Zero-point energy of HAlF with the exact kinetic energy

In HAlF, let ρ₁ and ρ₂ be the vectors from the central Al to H and F, in units of 1.604 and 1.662 Å, and θ the angle between them. Put uᵢ = 1/|ρᵢ|, zᵢ = 1 − uᵢ and d = cos θ + 0.431. With the commonest isotopes and the centre of mass removed, in cm⁻¹,

H = −6.501∇₁² − 0.3212∇₂² − (0.4928∇₁ + 0.4756∇₂)² + V₁ + V₂ + (6.501u₁² + 0.3212u₂²)(2010d² − 620d³) + W,
V₁ = 114000z₁² − 38000z₁³ + 30000z₁⁶,
V₂ = 293000z₂² − 362000z₂³ + 10000000z₂⁶,
W = 4400z₁z₂ − 250z₁u₁d − 5100z₂u₁d.

The potential was fitted to B3LYP/def2-TZVPP gradients near equilibrium, except for the sixth powers, which were added to keep each Vᵢ above most of its quadratic term. The rounded numbers define H. Bound the lowest of its levels E₀ ≤ E₁ ≤ … with zero angular momentum. All claims are about this model, not about experiment.

Bounds, including any figure marked "at least", are rounded outwards (lower ones down, upper ones up), and the coefficients of inequalities in the safe direction. Gaps and percentages come from the printed bounds.

Three steps lead to a solvable operator below H. The term with the sum of gradients is the central Al atom's kinetic energy, which is nonnegative and is dropped. By Sturm's theorem V₁ ≥ 94000z₁² and V₂ ≥ 236000z₂². And completing squares, 4400z₁z₂ ≥ −824z₁² − 5880z₂², −250z₁u₁d ≥ −37z₁² − 65·6.501u₁²d² and −5100z₂u₁d ≥ −15400z₂² − 65·6.501u₁²d²; the bend on the other bond is lowered by the same 130d², to match.

At zero angular momentum ψ depends only on the lengths ρᵢ and on c = cos θ, and on ρ₁ρ₂ψ each −∇ᵢ² acts as −∂²/∂ρᵢ² + uᵢ²L², with L² = −∂_c(1 − c²)∂_c. What is left therefore separates, since both bonds see the same angular operator L² + 1880d² − 620d³. Its lowest levels λ are at least 38.16, 114.76 and 189.66, as found in Legendre polynomials with the potential among high degrees replaced by its minimum.

Each bond is then a Kratzer problem k(−∂²/∂ρ² + λu²) + Dz², with levels D(1 − g/n²) for g = D/k and n = v + ½ + √(g + λ + ¼), v = 0, 1, …. For Al–H, k = 6.501 and D = 94000 − 824 − 37 = 93139, so g ≈ 14326.9 and the lowest has n − √g ≈ 0.660342 and an energy of at least 1019.23. For Al–F, k = 0.3212 and D = 236000 − 5880 − 15400 = 214720, so g ≈ 668493 and the lowest has n − √g ≈ 0.523489 and an energy of at least 274.69. Adding the two bonds' energies at the same λ, for quanta (v₁, v₂, angular), gives E₀ ≥ 1293.92 from (0, 0, 0), E₁ ≥ 1805.05 from (0, 0, 1), E₂ ≥ 1817.18 from (0, 1, 0) and E₃ ≥ 2299.88 from (0, 0, 2) (100 ms).

That bound on E₀ is 252.4 under the best upper bound below, or 16% of E₀. In the best trial state below (uncertified), the central atom's kinetic energy accounts for 106.9 of it, the lowered stretching curves for 112.6 and the cross terms for 26.2; the other 6.7 is gained by relaxing the state.

Now take ρ₁^130.6 exp(−130ρ₁) ρ₂^733 exp(−732ρ₂) (1 − cos θ)^28(1 + cos θ)^11 times a polynomial in ρ₁, ρ₂ and cos θ. All integrals are rational multiples of its norm (4.2 s). The Ritz energy ε is an upper bound, and with E₁ ≥ 1805.05 and the variance σ², Temple's lower bound is ε − σ²/(1805.05 − ε), provided that the denominator is positive.

degree | functions | ε | σ² | Temple's bound | gap/E₀
0 | 1 | 1551 | 6501 | 1524 | 1.7%
2 | 10 | 1547.4 | 2157 | 1538.9 | 0.55%
4 | 35 | 1546.5 | 265.4 | 1545.3 | 0.078%
6 | 84 | 1546.33 | 69.48 | 1546.05 | 0.018%
8 | 165 | 1546.312 | 20.85 | 1546.231 | 0.0052%
10 | 286 | 1546.309 | 7.167 | 1546.280 | 0.0019%

So 1546.280 ≤ E₀ ≤ 1546.309 for HAlF. The harmonic frequencies of this H are 1753.7, 800.2 and 574.2, and half their sum, 1564.05, is too high by at least 17. The best state has ⟨z₁⟩ = 0.0118, ⟨z₂⟩ = 0.00261 and ⟨d⟩ = 0.00016, uncertified.

Gaps and ratios use the printed bounds unless stated. Intermediate decimals and uncertified values are each rounded from full precision, but the half sum and the gain from relaxing use the printed ones. The final lower bound is the row of degree 10.